A lower bound worked in full for HBS⁺, (3e, 4o)

The model geometry is linear, with these bond lengths in Å: B–S 1.70; B–H 1.19. H is the Coulomb Hamiltonian of 3 electrons in the 4 natural orbitals of a ²B₂ CASSCF/cc-pVTZ solution, with 9 inner orbitals (7 a₁, 1 b₁, 1 b₂) kept full.

Orbitals (C2v labels; main atomic weights):
1 (b₁): π(B–S); S 3p 78%, B 2p 20%
2 (b₂): π(B–S); S 3p 84%, B 2p 14%
3 (b₁): π*(B–S); B 2p 66%, S 3p 19%, non-valence 15%
4 (b₂): π*(B–S); B 2p 69%, S 3p 13%, non-valence 18%

With E_pq = Σ_σ a†_pσ a_qσ, and leaving out the constant energy of the nuclei and inner orbitals, H = Σ h_pq E_pq + ½ Σ (pq|rs)(E_pq E_rs − δ_qr E_ps). The integrals below, rounded to whole millihartrees (mEh), define this finite model, whose lower bounds say nothing about the continuum. Those not related to them by permutation symmetry are zero.
h₁₁ = −1524, h₂₂ = −1542, h₃₃ = −1128, h₄₄ = −1105, h₁₃ = −104, h₂₄ = 73
(11|11) = 437, (22|22) = 461, (33|33) = 417, (44|44) = 420, (11|22) = 403, (11|33) = 391, (11|44) = 362, (22|33) = 362, (22|44) = 387, (33|44) = 383
(12|12) = 22, (13|13) = 94, (14|14) = 11, (23|23) = 10, (24|24) = 82, (34|34) = 19
(11|13) = 49, (11|24) = −37, (12|14) = −5, (12|23) = 7, (12|34) = −15, (13|22) = 50, (13|24) = −69, (13|33) = −7, (13|44) = −11, (14|23) = −10, (14|34) = −1, (22|24) = −55, (23|34) = −1, (24|33) = 2, (24|44) = 12

Enclose its lowest doublet energy E by a trial state and a certificate short enough to check.

Energy bounds are rounded outwards (lower ones down, upper ones up), and floors on eigenvalues and the certificate's constant are rounded down. Gaps come from the printed energies.

The determinant Φ with occupations |2100⟩ has E₀ = 2h₁₁ + h₂₂ + (11|11) + 2(11|22) − (12|12) = −3369. These orthogonal functions have its spin:
E₃₁²Φ/2, with coupling to Φ (13|13) = 94, lies −2h₁₁ + 2h₃₃ − (11|11) + (33|33) − 2(11|22) + 2(22|33) + (12|12) − (23|23) = 702 above it
E₃₁E₄₂Φ, with squared norm 2 and coupling to Φ 2(13|24) − (14|23) = −128
E₃₂E₂₁Φ, with squared norm 2 and coupling to Φ h₁₃ + (11|13) + (12|23) + (13|22) = 2
On Φ and these, H − E₀ has the lower triangle [0; 94, 702; −128, −123, 1654; 2, −75, 47, 566]. The coefficients 1, −0.12, 0.07, −0.02 give E ≤ −3369 − 20.5454/1.025 ≤ −3389.04. Full CI, which is numerically exact, gives E ≤ −3390.282, so the correlation energy E₀ − E is 21.282 mEh.

On 3 electrons, H is a sum over pairs of K = (h + h′)/2 + v, where h and h′ act on the pair's two electrons and v is their repulsion. A doublet has on average 1.5 singlet and 1.5 triplet pairs. Each costs at least K's lowest eigenvalue for its spin (the D condition). The normalized pair 11 has 2×(−1524)/2 + 437 = −1087.0, and 12 has (−1524 − 1542)/2 + 403 ± 22. Here are K's blocks, as rounded lower triangles, each with a floor on its eigenvalues that was proved by exact elimination.
Singlet 11, 13, 22, 24, 33, 44: [−1087.0; −4.2, −841.0; 22.0, 9.9, −1081.0; −7.1, −25.0, −26.2, −854.5; 94.0, −83.4, 10.0, −1.4, −711.0; 11.0, −1.4, 82.0, 68.6, 19.0, −685.0] ≥ −1123.3
Singlet 12, 14, 23, 34: [−1108.0; −5.5, −941.5; 5.0, −84.0, −963.0; −79.0, −64.0, 37.5, −714.5] ≥ −1125.2
Triplet 12, 14, 23, 34: [−1152.0; 4.5, −963.5; 9.0, 54.0, −983.0; −59.0, −62.0, −39.5, −752.5] ≥ −1160.8
Triplet 13, 24: [−1029.0; −5.0, −1018.5] ≥ −1031.0
So E ≥ −1.5×1125.2 − 1.5×1160.8 = −3429.0, a gap of 182% of the correlation energy.

Holes give the Q condition. The full shell has the Fock elements F₁₁ = −1524 + 437 + 2×403 − 22 + 2×391 − 94 + 2×362 − 11 = 1098, F₂₂ = −1542 + 461 + 2×403 − 22 + 2×362 − 10 + 2×387 − 82 = 1109, F₃₃ = −1128 + 417 + 2×391 − 94 + 2×362 − 10 + 2×383 − 19 = 1438, F₄₄ = −1105 + 420 + 2×362 − 11 + 2×387 − 82 + 2×383 − 19 = 1467, F₁₃ = 10 and F₂₄ = −34, and the energy tr(h + F) = −187. Its 5 holes have −F for h and the same repulsion, and form 4 singlet and 6 triplet pairs.
Singlet 11, 13, 22, 24, 33, 44: [−112.0; 65.8, −149.0; 22.0, 9.9, −93.5; −7.1, −25.0, −65.8, −175.0; 94.0, −13.4, 10.0, −1.4, −302.0; 11.0, −1.4, 82.0, 29.0, 19.0, −313.5] ≥ −363.2
Singlet 12, 14, 23, 34: [−126.8; −33.5, −268.3; 54.5, −84.0, −264.8; −79.0, −14.5, 9.5, −324.3] ≥ −360.5
Triplet 12, 14, 23, 34: [−170.8; −23.5, −290.3; −40.5, 54.0, −284.8; −59.0, −12.5, −11.5, −362.3] ≥ −384.9
Triplet 13, 24: [−337.0; −5.0, −339.0] ≥ −343.1
So E ≥ −187 − 4×363.2 − 6×384.9 = −3949.2, a gap of 2626%.

Subtracting squares first does better. Let γ_pq = ⟨E_pq⟩ and Γ_pq,rs = Σ_στ ⟨a†_pσ a†_qτ a_sτ a_rσ⟩ = Γ_qp,sr = Γ_rs,pq in a real state, so that ⟨H⟩ = Σ h_pq γ_pq + ½ Σ (pr|qs) Γ_pq,rs. ‖B‖² is ⟨B†B⟩ summed over any spin components, P†_pq = a†_p↑a†_q↓ + a†_q↑a†_p↓ (one term if p = q), and σ_pq = a†_p σ a_q with Pauli's matrices.
s₁ = ‖P†₂₂ + 0.75P†₁₁ + 0.18P†₁₃ + 0.08P†₃₃‖² = 1.6337 − 0.5949γ₁₁ − γ₂₂ − 0.0388γ₃₃ − 0.2988γ₁₃ + 0.28125Γ₁₁,₁₁ + 0.0324Γ₁₃,₁₃ + 0.0324Γ₁₃,₃₁ + 0.5Γ₂₂,₂₂ + 0.0032Γ₃₃,₃₃ + 0.27Γ₁₁,₁₃ + 0.75Γ₁₁,₂₂ + 0.06Γ₁₁,₃₃ + 0.36Γ₁₃,₂₂ + 0.0288Γ₁₃,₃₃ + 0.08Γ₂₂,₃₃
s₂ = ‖E₁₃ − 0.61E₂₄ + 0.18E₃₁ − 0.17E₄₂‖² = 0.0324γ₁₁ + 0.0289γ₂₂ + γ₃₃ + 0.3721γ₄₄ + 1.0324Γ₁₃,₃₁ + 0.401Γ₂₄,₄₂ + 0.36Γ₁₁,₃₃ − 0.5596Γ₁₂,₃₄ − 1.2812Γ₁₄,₃₂ + 0.2074Γ₂₂,₄₄
s₃ = ‖σ₄₄ + 0.94σ₃₃ − 0.85σ₂₄ + 0.39σ₁₃‖² = 3.1071γ₃₃ + 5.1675γ₄₄ − 0.3042Γ₁₃,₁₃ − 0.1521Γ₁₃,₃₁ − 1.445Γ₂₄,₂₄ − 0.7225Γ₂₄,₄₂ − 2.6508Γ₃₃,₃₃ − 1.88Γ₃₄,₃₄ − 3.76Γ₃₄,₄₃ − 3Γ₄₄,₄₄ − 2.1996Γ₁₃,₃₃ + 1.326Γ₁₄,₂₃ + 0.663Γ₁₄,₃₂ − 0.78Γ₁₄,₃₄ − 1.56Γ₁₄,₄₃ + 3.196Γ₂₃,₃₄ + 1.598Γ₂₃,₄₃ + 5.1Γ₂₄,₄₄
s₄ = ‖P†₁₁ − 0.76P†₂₂ + 0.08P†₃₃ + 0.05P†₁₃‖² = 1.589 − 1.0025γ₁₁ − 0.5776γ₂₂ − 0.0089γ₃₃ − 0.108γ₁₃ + 0.5Γ₁₁,₁₁ + 0.0025Γ₁₃,₁₃ + 0.0025Γ₁₃,₃₁ + 0.2888Γ₂₂,₂₂ + 0.0032Γ₃₃,₃₃ + 0.1Γ₁₁,₁₃ − 0.76Γ₁₁,₂₂ + 0.08Γ₁₁,₃₃ − 0.076Γ₁₃,₂₂ + 0.008Γ₁₃,₃₃ − 0.0608Γ₂₂,₃₃

In ⟨H⟩ − 26.2s₁ − 145.9s₂ − 17.1s₃ − 1.5s₄, these coefficients change:
constant: −1.6337×26.2 − 1.589×1.5 ≥ −45.19
γ₁₁: −1524 + 0.5949×26.2 − 0.0324×145.9 + 1.0025×1.5 ≈ −1511.64
γ₂₂: −1542 + 26.2 − 0.0289×145.9 + 0.5776×1.5 ≈ −1519.15
γ₃₃: −1128 + 0.0388×26.2 − 145.9 − 3.1071×17.1 + 0.0089×1.5 ≈ −1326
γ₄₄: −1105 − 0.3721×145.9 − 5.1675×17.1 ≈ −1247.65
γ₁₃: −208 + 0.2988×26.2 + 0.108×1.5 ≈ −200.01
Γ₁₁,₁₁: 218.5 − 0.28125×26.2 − 0.5×1.5 ≈ 210.38
Γ₁₃,₁₃: 391 − 0.0324×26.2 + 0.3042×17.1 − 0.0025×1.5 ≈ 395.35
Γ₁₃,₃₁: 94 − 0.0324×26.2 − 1.0324×145.9 + 0.1521×17.1 − 0.0025×1.5 ≈ −54.88
Γ₂₂,₂₂: 230.5 − 0.5×26.2 − 0.2888×1.5 ≈ 216.97
Γ₂₄,₂₄: 387 + 1.445×17.1 ≈ 411.71
Γ₂₄,₄₂: 82 − 0.401×145.9 + 0.7225×17.1 ≈ 35.85
Γ₃₃,₃₃: 208.5 − 0.0032×26.2 + 2.6508×17.1 − 0.0032×1.5 ≈ 253.74
Γ₃₄,₃₄: 383 + 1.88×17.1 ≈ 415.15
Γ₃₄,₄₃: 19 + 3.76×17.1 ≈ 83.3
Γ₄₄,₄₄: 210 + 3×17.1 = 261.3
Γ₁₁,₁₃: 98 − 0.27×26.2 − 0.1×1.5 ≈ 90.78
Γ₁₁,₂₂: 22 − 0.75×26.2 + 0.76×1.5 = 3.49
Γ₁₁,₃₃: 94 − 0.06×26.2 − 0.36×145.9 − 0.08×1.5 ≈ 39.78
Γ₁₂,₃₄: −138 + 0.5596×145.9 ≈ −56.35
Γ₁₃,₂₂: 14 − 0.36×26.2 + 0.076×1.5 ≈ 4.68
Γ₁₃,₃₃: −14 − 0.0288×26.2 + 2.1996×17.1 − 0.008×1.5 ≈ 22.85
Γ₁₄,₂₃: −30 − 1.326×17.1 ≈ −52.67
Γ₁₄,₃₂: −138 + 1.2812×145.9 − 0.663×17.1 ≈ 37.59
Γ₁₄,₃₄: −22 + 0.78×17.1 ≈ −8.66
Γ₁₄,₄₃: −2 + 1.56×17.1 ≈ 24.68
Γ₂₂,₃₃: 10 − 0.08×26.2 + 0.0608×1.5 ≈ 8
Γ₂₂,₄₄: 82 − 0.2074×145.9 ≈ 51.74
Γ₂₃,₃₄: −2 − 3.196×17.1 ≈ −56.65
Γ₂₃,₄₃: 4 − 1.598×17.1 ≈ −23.33
Γ₂₄,₄₄: 24 − 5.1×17.1 = −63.21
Sharing each, unrounded, among its equal moments gives new integrals, and a new K.
Singlet 11, 13, 22, 24, 33, 44: [−1090.87; −6.53, −1078.35; 3.49, 3.31, −1085.22; −7.07, −25.00, −26.16, −935.84; 39.78, −54.56, 8.00, −1.41, −818.52; 11.00, −1.41, 51.74, 6.92, 19.00, −725.05] ≥ −1097.10
Singlet 12, 14, 23, 34: [−1090.39; −5.50, −1006.65; 7.00, −7.54, −1050.58; −38.18, −42.00, −3.49, −788.38] ≥ −1097.14
Triplet 12, 14, 23, 34: [−1134.39; 4.50, −1028.65; 7.00, −45.13, −1070.58; −18.18, −66.67, −53.16, −954.98] ≥ −1136.40
Triplet 13, 24: [−968.59; −5.00, −1007.54] ≥ −1008.18
So E ≥ −45.19 − 1.5×1097.14 − 1.5×1136.40 = −3395.50, a gap of 25%, and with the short trial state −3395.50 ≤ E ≤ −3389.04.

What each square buys, with the weights optimized afresh each time:
square | E ≥ with those up to it | E ≥ with all but it
s₁ | −3414.6 | −3414.3
s₂ | −3400.4 | −3414.6
s₃ | −3396.4 | −3399.7
s₄ | −3395.3 | −3396.4

A semidefinite program over all squares of aa, a†a† and a†a (DQG) certifies −3392.47 (a gap of 10%, in 0.02 s). Adding T1 and T2′, the sums of two squares of cubic operators whose three-electron terms cancel, gives −3390.363 (a gap of 0.38%, in 0.06 s).